A sum of squares for six Majorana fermions with eight couplings

The γᵢ are Hermitian, with γᵢγⱼ + γⱼγᵢ = 2δᵢⱼ, and act on 8 states, of both fermion parities. A string is a Hermitian product such as iγ₁γ₂, and squares to 1. Enclose the lowest eigenvalue E₀ of
  (a) H = −iγ₂γ₄ + 2γ₁γ₂γ₃γ₄ − γ₁γ₂γ₃γ₆ − γ₁γ₂γ₄γ₅ + 3γ₁γ₃γ₄γ₅ − γ₁γ₃γ₅γ₆ + 2γ₂γ₃γ₄γ₆ − 3γ₂γ₄γ₅γ₆
  (b) H = iγ₂γ₄ + γ₁γ₂γ₃γ₄ − 2γ₁γ₂γ₃γ₆ − γ₁γ₂γ₄γ₅ + γ₁γ₃γ₄γ₅ − γ₁γ₃γ₅γ₆ + 2γ₂γ₃γ₄γ₆ + γ₂γ₄γ₅γ₆

Bounds are rounded outwards (lower ones down, upper ones up). Unless stated otherwise, percentages come from the rounded numbers as printed.

(a) Giving each term its own lowest eigenvalue, E₀ ≥ −14. The aim is to write the energy as a constant plus squares A†A, whose means cannot be negative. Take
  A₁ = 2 + γ₁γ₂γ₄γ₅ + 2γ₂γ₃γ₄γ₆ − γ₂γ₄γ₅γ₆ + γ₃γ₅ + 2γ₁γ₆ + γ₃γ₄γ₅γ₆
    A₁†A₁ = 16 + 6γ₂γ₃γ₄γ₆ − 12γ₂γ₄γ₅γ₆ + 4γ₃γ₄γ₅γ₆ − 8γ₁γ₃γ₅γ₆ + 10γ₁γ₂γ₃γ₄ − 2γ₁γ₂γ₃γ₆ + 4γ₁γ₃γ₄γ₅
  A₂ = 3 + 4γ₁γ₃γ₄γ₅ + γ₁γ₆ − 2iγ₁γ₂γ₃γ₅
    A₂†A₂ = 30 + 24γ₁γ₃γ₄γ₅ − 8γ₃γ₄γ₅γ₆ − 16iγ₂γ₄
  A₃ = 2γ₂ − 2γ₃ − 3γ₁γ₃γ₄ + 4γ₁γ₄γ₅ + 3γ₁γ₂γ₆
    A₃†A₃ = 42 + 12γ₁γ₂γ₃γ₄ − 16γ₁γ₂γ₄γ₅ + 16γ₁γ₃γ₄γ₅ − 12γ₁γ₂γ₃γ₆ + 18γ₂γ₃γ₄γ₆ − 24γ₂γ₄γ₅γ₆
Let W = 2A₁†A₁ + A₂†A₂ + A₃†A₃, and compare it with the energy term by term:
operator | coefficient in W | in 16H
iγ₂γ₄ | −16 | −16
γ₁γ₂γ₃γ₄ | 2·10 + 12 = 32 | 32
γ₁γ₂γ₃γ₆ | 2·(−2) − 12 = −16 | −16
γ₁γ₂γ₄γ₅ | −16 | −16
γ₁γ₃γ₄γ₅ | 2·4 + 24 + 16 = 48 | 48
γ₁γ₃γ₅γ₆ | 2·(−8) = −16 | −16
γ₂γ₃γ₄γ₆ | 2·6 + 18 = 30 | 32
γ₂γ₄γ₅γ₆ | 2·(−12) − 24 = −48 | −48
γ₃γ₄γ₅γ₆ | 2·4 − 8 = 0 | 0
1 | 2·16 + 30 + 42 = 104 | 0
So 16H = W − 104 + 2γ₂γ₃γ₄γ₆. As ⟨W⟩ ≥ 0 and no string's mean exceeds 1 in size, E₀ ≥ (−104 − 2)/16 = −53/8 = −6.625.

For an upper bound, start from the uniform mixture with γ₁γ₃γ₄γ₅ = −1, γ₂γ₄γ₅γ₆ = 1. With c = cos θ and s = sin θ, U = exp(iθG/2) has U†PU = cP + i·sPG if P anticommutes with G. Apply U in turn for
  G = iγ₃γ₅, c₁ = 21/29, s₁ = −20/29
  G = iγ₁γ₆, c₂ = 24/25, s₂ = 7/25
  G = γ₁γ₂γ₃γ₅, c₃ = 24/25, s₃ = 7/25
Only products of the fixed strings have nonzero means in the starting state, so ⟨iγ₂γ₄⟩ = c₂s₃ = 168/625, ⟨γ₁γ₂γ₃γ₄⟩ = s₁s₂c₃ = −672/3625, ⟨γ₁γ₂γ₃γ₆⟩ = −c₁c₃ = −504/725, ⟨γ₁γ₂γ₄γ₅⟩ = c₁s₂c₃ = 3528/18125, ⟨γ₁γ₃γ₄γ₅⟩ = −c₂c₃ = −576/625, ⟨γ₁γ₃γ₅γ₆⟩ = 0, ⟨γ₂γ₃γ₄γ₆⟩ = s₁c₂ = −96/145, ⟨γ₂γ₄γ₅γ₆⟩ = c₁c₂ = 504/725. This gives ⟨H⟩ = −168/625 + 2·(−672/3625) + 504/725 − 3528/18125 + 3·(−576/625) + 2·(−96/145) − 3·(504/725) ≤ −6.3134.

Hence −6.625 ≤ E₀ ≤ −6.3134, a gap of 4.9% of the trial energy's depth below the spectrum's mean (at 0). Numerically (uncertified) E₀ ≈ −6.5073, so the upper bound has 62% of the slack. Of the unrounded lower bound's slack in the ground state, in shares rounded to add up, the squares in turn hold 71%, 7%, 11%, and the leftover terms 11%.

(b) Term by term, E₀ ≥ −10. Take
  A₁ = 2γ₁γ₂γ₃γ₄ − 6γ₁γ₂γ₄γ₅ − 10γ₂γ₃γ₄γ₆ − 3γ₁γ₄ − 3iγ₃γ₆ − 4γ₁γ₂γ₅γ₆
    A₁†A₁ = 174 + 16γ₃γ₄γ₅γ₆ − 120γ₁γ₃γ₅γ₆ + 36iγ₁γ₂γ₃γ₄γ₅γ₆ − 60γ₁γ₂γ₃γ₆ + 60iγ₂γ₄ + 80γ₁γ₃γ₄γ₅ − 24γ₂γ₄γ₅γ₆
  A₂ = 10γ₂ − 3γ₁γ₃γ₄ + 3γ₁γ₄γ₅ + 3γ₁γ₃γ₆ + 6γ₃γ₄γ₆ + 4γ₄γ₅γ₆
    A₂†A₂ = 179 + 60γ₁γ₂γ₃γ₄ − 60γ₁γ₂γ₄γ₅ − 60γ₁γ₂γ₃γ₆ + 120γ₂γ₃γ₄γ₆ + 80γ₂γ₄γ₅γ₆ + 60γ₁γ₃γ₅γ₆ − 18γ₃γ₄γ₅γ₆ − 24γ₁γ₃γ₄γ₅
Let W = A₁†A₁ + A₂†A₂:
operator | in W | in 60H
iγ₂γ₄ | 60 | 60
γ₁γ₂γ₃γ₄ | 60 | 60
γ₁γ₂γ₃γ₆ | −60 − 60 = −120 | −120
γ₁γ₂γ₄γ₅ | −60 | −60
γ₁γ₃γ₄γ₅ | 80 − 24 = 56 | 60
γ₁γ₃γ₅γ₆ | −120 + 60 = −60 | −60
γ₂γ₃γ₄γ₆ | 120 | 120
γ₂γ₄γ₅γ₆ | −24 + 80 = 56 | 60
γ₃γ₄γ₅γ₆ | 16 − 18 = −2 | 0
iγ₁γ₂γ₃γ₄γ₅γ₆ | 36 | 0
1 | 174 + 179 = 353 | 0
So 60H = W − 353 + 4γ₁γ₃γ₄γ₅ + 4γ₂γ₄γ₅γ₆ + 2γ₃γ₄γ₅γ₆ − 36iγ₁γ₂γ₃γ₄γ₅γ₆. Thus E₀ ≥ (−353 − 4 − 4 − 2 − 36)/60 = −6.65.

For an upper bound, start from the state with iγ₂γ₄ = −1, iγ₁γ₅ = iγ₃γ₆ = 1. Apply U in turn for
  G = iγ₁γ₆, c₁ = 4/5, s₁ = 3/5
  G = iγ₂γ₅, c₂ = 15/17, s₂ = 8/17
  G = iγ₄γ₆, c₃ = 40/41, s₃ = −9/41
Then ⟨iγ₂γ₄⟩ = −c₂c₃ − s₁s₂s₃ = −2784/3485, ⟨γ₁γ₂γ₃γ₄⟩ = −s₁c₂c₃ − s₂s₃ = −288/697, ⟨γ₁γ₂γ₃γ₆⟩ = s₂c₃ − s₁c₂s₃ = 401/697, ⟨γ₁γ₂γ₄γ₅⟩ = c₁c₃ = 32/41, ⟨γ₁γ₃γ₄γ₅⟩ = −s₁s₂c₃ + c₂s₃ = −327/697, ⟨γ₁γ₃γ₅γ₆⟩ = c₂c₃ + s₁s₂s₃ = 2784/3485, ⟨γ₂γ₃γ₄γ₆⟩ = −c₁c₂ = −12/17, ⟨γ₂γ₄γ₅γ₆⟩ = −s₁ = −3/5. This gives ⟨H⟩ = −2784/3485 − 288/697 − 2·(401/697) − 32/41 − 327/697 − 2784/3485 + 2·(−12/17) − 3/5 ≤ −6.4229.

Hence −6.65 ≤ E₀ ≤ −6.4229, a gap of 3.5% of the trial energy's depth below the spectrum's mean (at 0). Numerically E₀ ≈ −6.4589, so the lower bound has 84% of the slack. The squares hold 17%, 42%, and the leftover terms 41%.